Testing whether energies add for a sextic potential on the line

(a) A particle on the line has H = −d²/dx² + V with V = 4x⁶ − 2x⁴ + 4x² (ħ²/2m = 1). E₀ is its lowest energy among odd states. Writing ψ = xf(|x|) makes f a radial function in 3 dimensions, with ∇²f = f″ + 2f′/x and weight x². Below, x stands for |x|. Let e₁ and e₂ be the corresponding energies with V replaced by V₁ = 4x² and by V₂ = 4x⁶ − 2x⁴. Prove or refute the claim E₀ ≥ e₁ + e₂.
(b) As in (a), with V = 4x⁶ − 4x⁴ + 4x² and V₂ = 4x⁶ − 4x⁴.
(c) As in (a), with V = 4x⁶ − 9x⁴ + 4x² and V₂ = 4x⁶ − 9x⁴.

Bounds are rounded outwards (lower ones down, upper ones up). Percentages and bounds on e₁ + e₂ come from the rounded numbers as printed.

(a) Adding the two Hamiltonians counts the kinetic energy twice, so the claim is not automatic. For real W(x), integrating ‖f′ + Wf‖² by parts gives H = A†A + U, with A = d/dx + W and U = V + div W − W², where div W = W′ + 2W/x (it is enough to treat f that vanish near x = 0). As A†A ≥ 0, H ≥ inf U, and a number lies under U if the difference can be written with no negative term.

For V₁. With W = ax, U = (4 − a²)x² + 3a, and inf U is largest near a = 2.00. For W = 2x,
  div W = 6 and W² = 4x²
  U = 6
so e₁ ≥ 6.

For V₂. With W = bx³ + ax, U = (4 − b²)x⁶ − (2ab + 2)x⁴ + (5b − a²)x² + 3a, and inf U is largest near a = 1.64 and b = 1.06. For W = x³ + 5x/3,
  div W = 5x² + 5 and W² = x⁶ + 10x⁴/3 + 25x²/9
  U = 3x⁶ − 16x⁴/3 + 20x²/9 + 5
  U − 29/6 = 3x⁶ − 16x⁴/3 + 20x²/9 + 1/6 = (x² − 11/12)²(3x² + 1/6) + x²/144 + 23/864 ≥ 0
so e₂ ≥ 29/6 > 4.83.

For V. The state f = e^(−ax²/2) has ⟨xⁿ⁺²⟩/⟨xⁿ⟩ = (n + 3)/(2a), and kinetic energy 3a/2. So ⟨H⟩ = 3a/2 + 105/(2a³) − 15/(2a²) + 6/a, which has a minimum near a = 3.28, and a = 3 gives E₀ ≤ 9/2 + 35/18 − 5/6 + 2 = 137/18 < 7.62.

So E₀ ≤ 7.62 < 10.83 ≤ e₁ + e₂, and the claim is false. Numerically (uncertified) e₁ ≈ 6.000, e₂ ≈ 5.279 and E₀ ≈ 7.371, so the sum is off by 53% of the height above the bottom of the well.

(b) For V₁. With W = ax, U = (4 − a²)x² + 3a, and inf U is largest near a = 2.00. For W = 2x,
  div W = 6 and W² = 4x²
  U = 6
so e₁ ≥ 6.

For V₂. With W = bx³ + a, U = (4 − b²)x⁶ − 4x⁴ − 2abx³ + 5bx² − a² + 2a/x, and inf U is largest near a = 0.744 and b = 1.64. For W = 5x³/3 + 2/3,
  div W = 25x²/3 + 4/(3x) and W² = 25x⁶/9 + 20x³/9 + 4/9
  U = 11x⁶/9 − 4x⁴ − 20x³/9 + 25x²/3 − 4/9 + 4/(3x)
  x(U − 15/4) = 11x⁷/9 − 4x⁵ − 20x⁴/9 + 25x³/3 − 151x/36 + 4/3 = (x − 1/2)²[(x − 5/4)²(11x³/9 + 77x²/18 + 821x/144 + 11/6) + (1/8)(x − 7/2)² + 11x/256] + (1/2)(x − 43/64)² + 71/8192 ≥ 0
so e₂ ≥ 15/4 = 3.75.

For V. The state f = e^(−ax²/2) has ⟨xⁿ⁺²⟩/⟨xⁿ⟩ = (n + 3)/(2a), and kinetic energy 3a/2. So ⟨H⟩ = 3a/2 + 105/(2a³) − 15/a² + 6/a, which has a minimum near a = 3.00, and a = 3 gives E₀ ≤ 9/2 + 35/18 − 5/3 + 2 = 61/9 < 6.78.

So E₀ ≤ 6.78 < 9.75 ≤ e₁ + e₂, and the claim is false. Numerically (uncertified) e₁ ≈ 6.000, e₂ ≈ 4.210 and E₀ ≈ 6.568, so the sum is off by 55% of the height above the bottom of the well.

(c) For V₁. With W = ax, U = (4 − a²)x² + 3a, and inf U is largest near a = 2.00. For W = 2x,
  div W = 6 and W² = 4x²
  U = 6
so e₁ ≥ 6.

For V₂. With W = bx³ + ax², U = (4 − b²)x⁶ − 2abx⁵ − (a² + 9)x⁴ + 5bx² + 4ax, and inf U is largest near a = −1.34 and b = 2.00. For W = 2x³ − 4x²/3,
  div W = 10x² − 16x/3 and W² = 4x⁶ − 16x⁵/3 + 16x⁴/9
  U = 16x⁵/3 − 97x⁴/9 + 10x² − 16x/3
  U + 5/4 = 16x⁵/3 − 97x⁴/9 + 10x² − 16x/3 + 5/4 = (x − 5/4)²[(1225/837)(x − 93/140)² + 16x³/3 + 914x²/837] + (1/2)(x − 49/72)² + 193/20736 ≥ 0
so e₂ ≥ −5/4 = −1.25.

For V. The state f = e^(−ax²/2) has ⟨xⁿ⁺²⟩/⟨xⁿ⟩ = (n + 3)/(2a), and kinetic energy 3a/2. So ⟨H⟩ = 3a/2 + 105/(2a³) − 135/(4a²) + 6/a, which has a minimum near a = 2.23, and a = 2 gives E₀ ≤ 3 + 105/16 − 135/16 + 3 = 33/8 < 4.13.

So E₀ ≤ 4.13 < 4.75 ≤ e₁ + e₂, and the claim is false. Numerically (uncertified) e₁ ≈ 6.000, e₂ ≈ −0.604 and E₀ ≈ 3.267, so the sum is off by 47% of the height above the bottom of the well (4.52).